Ground-state phase diagram of the Ising model on the compressed body-centred tetragonal lattice

The infinite compressed body-centred tetragonal lattice consists of the integer points (x, y, z) with all three coordinates even or all odd, with metric R² = 2x² + 2y² + z². Each site has a spin σ = ±1, and H = Σ J σᵢσⱼ + Σ Y σᵢσⱼσₖσₗ, counting each pair once, with couplings labelled by symmetry class. Y acts on every image of the parallelogram (1,1,−1), (0,0,0), (1,1,1), (0,0,2) (4 per site).

class | R² | example | pairs per site
1 | 4 | (0,0,0) to (0,0,2) | 1
2 | 5 | (0,0,0) to (1,1,1) | 4
3 | 8 | (0,0,0) to (2,0,0) | 2

Bound the ground-state energy per site, E₀, for all real J₁, J₂, J₃ and Y.

With spatial averages C = ⟨σᵢσⱼ⟩ and U = ⟨σᵢσⱼσₖσₗ⟩, the energy per site is E = J₁C₁ + 4J₂C₂ + 2J₃C₃ + 4YU. An inequality that holds in every state of a small cluster can be averaged over all the cluster's symmetry images. That makes it a linear constraint on these moments in any configuration, periodic or not. Below, a, b, c, … are the values on a cluster's sites, in order, and brackets give the classes of their pairs.

On the triangle a (0,0,0), b (2,0,0), c (1,1,1) [ac, bc in class 2; ab in 3], ⟨(a+b−c)²⟩ = 3 − 4C₂ + 2C₃ ≥ 1, as the sum is odd, so L₁ = 1 − 2C₂ + C₃ ≥ 0.
On the sites of L₁, (a+b+c)² ≥ 1 gives L₂ = 1 + 2C₂ + C₃ ≥ 0.
On the triangle a (0,0,0), b (1,1,1), c (0,0,2) [ac in 1; ab, bc in 2], (a−b+c)² ≥ 1 gives L₃ = 1 + C₁ − 2C₂ ≥ 0.
On the sites of L₃, (a+b+c)² ≥ 1 gives L₄ = 1 + C₁ + 2C₂ ≥ 0.
On the parallelogram a (1,1,−1), b (0,0,0), c (1,1,1), d (0,0,2), add these lines, whose means follow the arrows:
  −(ac + bd) → −2C₁
  abcd → U
Over 2⁴ states the least sum is −1, so L₅ = 1 − 2C₁ + U ≥ 0.
On the sites of L₅, add:
  −(ab + cd) → −2C₂
  abcd → U
Over 2⁴ states the least sum is −1, so L₆ = 1 − 2C₂ + U ≥ 0.
On the sites of L₅, add:
  ab + cd → 2C₂
  abcd → U
Over 2⁴ states the least sum is −1, so L₇ = 1 + 2C₂ + U ≥ 0.
On the sites of L₅, add:
  ac + bd → 2C₁
  abcd → U
Over 2⁴ states the least sum is −1, so L₈ = 1 + 2C₁ + U ≥ 0.
On a (1,1,−1), b (0,0,0), c (2,0,0), d (1,−1,1), e (1,1,1), f (0,0,2), add:
  ae + bf → 2C₁
  −(ab + ac + bd + be + cd + ce + df + ef) → −8C₂
  bc + de → 2C₃
  abef → U
Over 2⁶ states the least sum is −3, so L₉ = 3 + 2C₁ − 8C₂ + 2C₃ + U ≥ 0.
On the sites of L₉, add:
  ae + bf → 2C₁
  ab + ac + bd + be + cd + ce + df + ef → 8C₂
  bc + de → 2C₃
  abef → U
Over 2⁶ states the least sum is −3, so L₁₀ = 3 + 2C₁ + 8C₂ + 2C₃ + U ≥ 0.
On a (1,1,−1), b (0,0,0), c (2,0,0), d (1,1,1), e (0,0,2), f (2,0,2), add:
  2ad + be + cf → 4C₁
  −(ab + ac + bd + cd + de + df) → −6C₂
  ef → C₃
  abde + acdf → 2U
Over 2⁶ states the least sum is −3, so L₁₁ = 3 + 4C₁ − 6C₂ + C₃ + 2U ≥ 0.
On the sites of L₁₁, add:
  2ad + be + cf → 4C₁
  ab + ac + bd + cd + de + df → 6C₂
  ef → C₃
  abde + acdf → 2U
Over 2⁶ states the least sum is −3, so L₁₂ = 3 + 4C₁ + 6C₂ + C₃ + 2U ≥ 0.
On a (1,−1,−1), b (1,1,−1), c (0,0,0), d (2,0,0), e (1,−1,1), f (1,1,1), g (0,0,2), k (2,0,2), add:
  8(ae + bf + cg + dk) → 32C₁
  −6(ce + cf + de + df) − 7(ac + ad + bc + bd + eg + ek + fg + fk) → −80C₂
  6(ab + gk) + 2(cd + ef) → 16C₃
  4(aceg + adek + bcfg + bdfk) → 16U
Over 2⁸ states the least sum is −32, so L₁₃ = 2 + 2C₁ − 5C₂ + C₃ + U ≥ 0.
On the sites of L₁₃, add:
  8(ae + bf + cg + dk) → 32C₁
  7(ac + ad + bc + bd + eg + ek + fg + fk) + 6(ce + cf + de + df) → 80C₂
  6(ab + gk) + 2(cd + ef) → 16C₃
  4(aceg + adek + bcfg + bdfk) → 16U
Over 2⁸ states the least sum is −32, so L₁₄ = 2 + 2C₁ + 5C₂ + C₃ + U ≥ 0.
On the sites of L₁₃, add:
  6(ae + bf + cg + dk) → 24C₁
  −4(ce + cf + de + df) − 5(ac + ad + bc + bd + eg + ek + fg + fk) → −56C₂
  4(ab + gk) → 8C₃
  4(aceg + adek + bcfg + bdfk) → 16U
Over 2⁸ states the least sum is −24, so L₁₅ = 3 + 3C₁ − 7C₂ + C₃ + 2U ≥ 0.
On the sites of L₁₃, add:
  6(ae + bf + cg + dk) → 24C₁
  5(ac + ad + bc + bd + eg + ek + fg + fk) + 4(ce + cf + de + df) → 56C₂
  4(ab + gk) → 8C₃
  4(aceg + adek + bcfg + bdfk) → 16U
Over 2⁸ states the least sum is −24, so L₁₆ = 3 + 3C₁ + 7C₂ + C₃ + 2U ≥ 0.

These, with the obvious 1 − C₃ ≥ 0 and 1 − U ≥ 0, enclose a polytope with 13 vertices. As E is linear, its least value at a vertex bounds E₀ from below.

vertex | k with Lₖ = 0 | C₁ | C₂ | C₃ | U | E
I | 1, 3, 5, 6, 9 | 1 | 1 | 1 | 1 | J₁ + 4J₂ + 2J₃ + 4Y
II | 1, 2, 5 | 1 | 0 | −1 | 1 | J₁ − 2J₃ + 4Y
III | 2, 4, 5, 7, 10 | 1 | −1 | 1 | 1 | J₁ − 4J₂ + 2J₃ + 4Y
IV | 4, 7, 8, 12, 16 | −1/3 | −1/3 | 1 | −1/3 | (6J₃ − J₁ − 4J₂ − 4Y)/3
V | 3, 6, 9, 13, 15 | 0 | 1/2 | 1/2 | 0 | 2J₂ + J₃
VI | 5, 6, 7, 8 | 0 | 0 | 1 | −1 | 2J₃ − 4Y
VII | 4, 7, 10, 14, 16 | 0 | −1/2 | 1/2 | 0 | J₃ − 2J₂
VIII | 3, 4, 8 | −1 | 0 | 1 | 1 | 2J₃ + 4Y − J₁
IX | 1, 2, 3, 4, 8, 9, 10, 11, 12, 13, 14 | −1 | 0 | −1 | 1 | 4Y − J₁ − 2J₃
X | 3, 6, 8, 11, 15 | −1/3 | 1/3 | 1 | −1/3 | (4J₂ + 6J₃ − J₁ − 4Y)/3
XI | 3, 11, 13, 15 | −1/3 | 1/3 | 1/3 | 0 | (4J₂ + 2J₃ − J₁)/3
XII | 4, 12, 14, 16 | −1/3 | −1/3 | 1/3 | 0 | (2J₃ − J₁ − 4J₂)/3
XIII | 1, 2, 5, 6, 7, 8, 9, 10, 11, 12, 13, 14, 15, 16 | 0 | 0 | −1 | −1 | −2J₃ − 4Y

Periodic structures realize these:
I: σ = +1 everywhere.
II: σ = −1 only where x − y ≡ 0 mod 4 (2-site cell).
III: σ = −1 only where x ≡ 0 mod 2 (2-site cell).
IV: σ = −1 only where z ≡ 0 mod 3 (3-site cell).
V: σ = −1 only where x − z ≡ 0, 2 mod 8 (4-site cell).
VI: σ = −1 only where z ≡ 0 mod 4 (4-site cell).
VII: σ = −1 only where 3x − z ≡ 0, 2 mod 8 (4-site cell).
VIII: σ = −1 only where z ≡ 0, 1 mod 4 (4-site cell).
IX: σ = −1 only where x + y + z ≡ 0, 1 mod 4 (4-site cell).
X: σ = −1 only where z ≡ 0, 1, 2 mod 6 (6-site cell).
XI: σ = −1 only where x + y − 2z ≡ 0, 2, 4 mod 12 (6-site cell).
XII: σ = −1 only where 3x + 3y + 2z ≡ 0, 2, 6 mod 12 (6-site cell).
XIII: σ = −1 only at (0,0,0), (1,1,1), (0,0,2), (1,3,3), with periods (2,2,0), (2,−2,0), (0,0,4) (8-site cell).

As all 13 are realized, the bound is always exact. A realized vertex is a ground state wherever no adjacent vertex (in brackets) is lower, for example:
XI: J₁ + 2J₂ + J₃ ≥ 0 (V), 6Y ≥ J₁ + 2J₂ + 4J₃ (IX), J₃ ≥ Y (X), J₁ ≥ 4J₂ + 8J₃ + 12Y (XIII).
XII: J₃ ≥ Y (IV), J₁ + J₃ ≥ 2J₂ (VII), 2J₂ + 6Y ≥ J₁ + 4J₃ (IX), J₁ + 4J₂ ≥ 8J₃ + 12Y (XIII).
XIII: J₁ + 4J₂ + 4J₃ + 8Y ≥ 0 (I), J₁ + 8Y ≥ 0 (II), J₁ + 4J₃ + 8Y ≥ 4J₂ (III), 12J₃ + 8Y ≥ J₁ + 4J₂ (IV), 2J₂ + 3J₃ + 4Y ≥ 0 (V), J₃ ≥ 0 (VI), 3J₃ + 4Y ≥ 2J₂ (VII), 8Y ≥ J₁ (IX), 4J₂ + 12J₃ + 8Y ≥ J₁ (X), 4J₂ + 8J₃ + 12Y ≥ J₁ (XI), 8J₃ + 12Y ≥ J₁ + 4J₂ (XII).

The last table starts from the box in which each moment has its own range, and admits the Lₖ by cluster size. It counts the region's vertices and those that a structure realizes. The searches whose results were kept took 2 s.

inequalities | vertices | realized | relative volume
none | 16 | 2 | 6.39
up to 3 sites | 10 | 5 | 2.13
up to 4 sites | 11 | 9 | 1.04
up to 6 sites | 11 | 9 | 1.001
up to 8 sites | 13 | 13 | 1.000